Spectral gap of a quantum graph with 13 vertices and 17 wires

The wires are AB, AC, DE, FJ of length 1; AD, CF, HJ of length 2; AI, BD, BK, CE, EG, FL, GH, GI, HM, IJ of length 4. The Hamiltonian is −d²/dx², with ψ continuous and outgoing slopes that add up to zero at each vertex, so λ₁ = 0. Bound the gap λ₂. How far does it rise when two vertices are merged?

Bounds are rounded outwards (lower ones down, upper ones up). Percentages and ratios come from the printed bounds.

Cutting BK, FL or HM disconnects the graph, so rearrangement compares it only with an interval of the same length 50 (Nicaise): λ₂ ≥ π²/2500 ≥ 0.00394.

From above, take ψ linear on each wire, with A = −4, B = −6, C = −2, D = −4, E = −3, F = 2, G = 2, H = 6, I = 1, J = 3, K = −9, L = 3, M = 10.

wire | ℓ | ∫ψ′² | ∫ψ | ∫ψ²
AB | 1 | 4 | −5 | 76/3
AC | 1 | 4 | −3 | 28/3
AD | 2 | 0 | −8 | 32
AI | 4 | 25/4 | −6 | 52/3
BD | 4 | 1 | −20 | 304/3
BK | 4 | 9/4 | −30 | 228
CE | 4 | 1/4 | −10 | 76/3
CF | 2 | 8 | 0 | 8/3
DE | 1 | 1 | −7/2 | 37/3
EG | 4 | 25/4 | −2 | 28/3
FJ | 1 | 1 | 5/2 | 19/3
FL | 4 | 1/4 | 10 | 76/3
GH | 4 | 4 | 16 | 208/3
GI | 4 | 1/4 | 6 | 28/3
HJ | 2 | 9/2 | 9 | 42
HM | 4 | 4 | 32 | 784/3
IJ | 4 | 1 | 8 | 52/3
all | 50 | 48 | −4 | 894

With its mean removed, λ₂ ≤ 48/(894 − (−4)²/50) = 600/11171 ≤ 0.05372.

On all such functions, ∫ψ′² − 0.051∫ψ² has the diagonal (2.614, 1.347, 1.631, 1.631, 1.347, 1.631, 0.546, 0.83, 0.546, 1.631, 0.182, 0.182, 0.182) and the off-diagonals −1.0085 for ℓ = 1, −0.517 for ℓ = 2 and −0.284 for ℓ = 4. Of its pivots 2.61, 0.958, 1.08, 1.14, 0.188, 0.809, −0.173, 1.30, 2.73, 1.32, 0.119, 0.106, 0.016, one is negative, so these functions' gap exceeds 0.051. The rest of a general ψ vanishes at the vertices, adds its energy without a cross term, and costs at least π²/16. By Cauchy–Schwarz, 1/λ₂ ≤ 1/0.051 + 16/π², so λ₂ ≥ 0.04710. Dividing the wires into equal elements, the same two arguments give:

length | nodes | lower | upper | width/upper | time
1 | 46 | 0.04979 | 0.05005 | 0.52% | 2 ms
1/2 | 96 | 0.049824 | 0.049888 | 0.13% | 5 ms
1/4 | 196 | 0.049833 | 0.049849 | 0.032% | 30 ms
1/8 | 396 | 0.0498352 | 0.0498393 | 0.0082% | 0.1 s

On a wire of length ℓ, a solution of energy k² is fixed by its end values, which allows an exact count. The number of levels below k² is Σ⌊kℓ/π⌋ plus the number of negative Gaussian pivots of the vertex matrix with diagonal Σ cot kℓ and off-diagonals −1/sin kℓ.

Here every kℓ is below π, so only the pivots count.

k | pivots, A to M | count
0.22323 | 11.7, 4.27, 4.84, 5.07, 0.770, 3.31, −1.50, 4.80, 9.66, 5.64, 0.500, 0.446, 0.00020 | 1
0.22324 | 11.7, 4.27, 4.84, 5.07, 0.769, 3.31, −1.50, 4.80, 9.66, 5.64, 0.500, 0.446, −5.0×10⁻⁶ | 2

The count alone gives 0.0498316 ≤ λ₂ ≤ 0.0498361, and its lower bound is 13 times the first one. The elements' best lower bound is sharper, so in all 0.0498352 ≤ λ₂ ≤ 0.0498361.

Merging is one constraint, so the new gap lies between λ₂ and λ₃. The same count gives λ₃ ≤ 0.08786, and is repeated for eight of the 78 pairs, starting where the trial ψ differs most.

merged | trial ψ at its vertices | new λ₂ ≥ | new λ₂ ≤ | change of midpoint
K with M | −9, 10 | 0.083543 | 0.083544 | +68%
G with K | 2, −9 | 0.062681 | 0.062682 | +26%
F with M | 2, 10 | 0.056770 | 0.056771 | +14%
A with G | −4, 2 | 0.060919 | 0.060920 | +22%
D with K | −4, −9 | 0.052832 | 0.052833 | +6.0%
B with E | −6, −3 | 0.052398 | 0.052399 | +5.1%
A with E | −4, −3 | 0.050085 | 0.050087 | +0.50%
J with L | 3, 3 | 0.049855 | 0.049856 | +0.04%

Among these, the largest rise is 68%, for K with M.